The best order of 8 unequal parallel dipoles in a linear harmonic trap

8 classical particles move on the x axis: 4 of kind A (moment q = 2, trap energy x² + 0.2x), 3 of kind B (moment q = 2, trap energy x² − 0.4x) and 1 of kind C (moment q = 3, trap energy 1.5x² − 1.5x). A pair at distance r adds qq′/r³. Find the order in the ground state, and enclose its energy E₀.

Bounds, including the cost of other orders, are rounded outwards (lower ones down, upper ones up), and the closest rival's energy down and its slack up. Percentages come from the printed bounds.

In a fixed order each pair energy is convex in x′ − x, so it lies above its tangent at trial positions, a constant force 3qq′/r⁴. The particles then decouple. With G the net force on one from the others and the linear term, minimizing kx²/2 − Gx, where k = q, gives E ≥ E_trial − Σ (kx − G)²/(2k) for that whole order. Take AAAABCBB at −3.712, −2.547, −1.512, −0.526, 0.449, 1.53, 2.668, 3.835. For each later particle, a row gives the distance, the pair energy and the force on that particle.
A₁ | 1.165, 2.529777, 6.51445 | 2.2, 0.375657, 0.51226 | 3.186, 0.123687, 0.11647 | 4.161, 0.055522, 0.04003 | 5.242, 0.041654, 0.02384 | 6.38, 0.015403, 0.00724 | 7.547, 0.009305, 0.0037
A₂ | 1.035, 3.607771, 10.45731 | 2.021, 0.484575, 0.71931 | 2.996, 0.148742, 0.14894 | 4.077, 0.088538, 0.06515 | 5.215, 0.028203, 0.01622 | 6.382, 0.015388, 0.00723
A₃ | 0.986, 4.172816, 12.6962 | 1.961, 0.530429, 0.81147 | 3.042, 0.213144, 0.2102 | 4.18, 0.054769, 0.03931 | 5.347, 0.026166, 0.01468
A₄ | 0.975, 4.315649, 13.27892 | 2.056, 0.69037, 1.00735 | 3.194, 0.12276, 0.1153 | 4.361, 0.048228, 0.03318
B₅ | 1.081, 4.749787, 13.18165 | 2.219, 0.36609, 0.49494 | 3.386, 0.103038, 0.09129
C₆ | 1.138, 4.071219, 10.73256 | 2.305, 0.489935, 0.63766
B₇ | 1.167, 2.516793, 6.4699
particle | G | kx | slack
A₁ | −7.41799 | −7.424 | 9.0×10⁻⁶
A₂ | −5.09971 | −5.094 | 8.2×10⁻⁶
A₃ | −3.00229 | −3.024 | 0.00012
A₄ | −1.10277 | −1.052 | 0.00064
B₅ | 0.91148 | 0.898 | 4.5×10⁻⁵
C₆ | 4.61797 | 4.59 | 0.00013
B₇ | 5.33567 | 5.336 | 2.7×10⁻⁸
B₈ | 7.65764 | 7.67 | 3.8×10⁻⁵
The rows' pair energies sum to 3.151005 + 4.373217 + 4.997324 + 5.177007 + 5.218915 + 4.561154 + 2.516793, and the trap adds 41.632173. The minimum for AAAABCBB is therefore in [71.62659, 71.62759].

trial for AAAABCBB | lower | upper | gap/E₀
equal spacing 1.1 from −3.85, matched to the equilibrium | 56 | 73 | 24%
equilibrium rounded to 0.1 | 45 | 72 | 38%
equilibrium rounded to 0.01 | 71.41 | 71.64 | 0.32%
equilibrium rounded to 0.001 | 71.62659 | 71.62759 | 0.0014%

The closest rival, AAAABBCB, taken at −3.736, −2.573, −1.54, −0.558, 0.412, 1.39, 2.509, 3.791, has the unbalanced forces 0.005, 0.005, −0.041, 0.041, 0.009, −0.042, 0.03, −0.006, so it can't go below its energy less its slack, 71.7208 − 0.0015 = 71.7193. Certifying all 280 orders at their equilibria, in interval arithmetic, took 0.7 s. The table has the lowest 14 and the highest two.
rank | order | spacings | E, at least
1 | AAAABCBB | 1.16, 1.04, 0.99, 0.98, 1.08, 1.14, 1.17 | 71.62756
2 | AAAABBCB | 1.16, 1.03, 0.98, 0.97, 0.98, 1.12, 1.28 | 71.7208
3 | AAAACBBB | 1.17, 1.04, 0.99, 1.08, 1.08, 1.03, 1.16 | 72.049
4 | AAABACBB | 1.17, 1.04, 0.99, 0.97, 1.08, 1.14, 1.17 | 72.209
5 | AAABABCB | 1.16, 1.03, 0.98, 0.96, 0.98, 1.12, 1.28 | 72.299
6 | AAAABBBC | 1.16, 1.03, 0.98, 0.97, 0.97, 1.01, 1.22 | 72.414
7 | AABAACBB | 1.17, 1.04, 0.98, 0.97, 1.08, 1.14, 1.17 | 72.79
8 | AAABBACB | 1.16, 1.03, 0.98, 0.96, 0.97, 1.12, 1.28 | 72.88
9 | AABAABCB | 1.16, 1.03, 0.97, 0.96, 0.98, 1.12, 1.28 | 72.88
10 | AAABABBC | 1.16, 1.03, 0.98, 0.96, 0.97, 1.01, 1.22 | 72.99
11 | AAABCABB | 1.17, 1.04, 0.99, 1.07, 1.07, 1.03, 1.16 | 73.33
12 | ABAAACBB | 1.17, 1.02, 0.98, 0.97, 1.08, 1.14, 1.17 | 73.41
13 | AABABACB | 1.16, 1.03, 0.97, 0.96, 0.97, 1.12, 1.28 | 73.47
14 | ABAAABCB | 1.16, 1.02, 0.97, 0.96, 0.98, 1.12, 1.28 | 73.50
279 | CBBABAAA | 1.16, 0.97, 0.94, 0.94, 0.95, 1.01, 1.14 | 88.53
280 | CBBBAAAA | 1.16, 0.97, 0.94, 0.93, 0.95, 1.01, 1.14 | 89.09
The first equilibrium's energy is at most 71.62757. So 71.62756 ≤ E₀ ≤ 71.62757, and the ground state is AAAABCBB. Any other order costs at least 0.093 more, about 0.13% of E₀.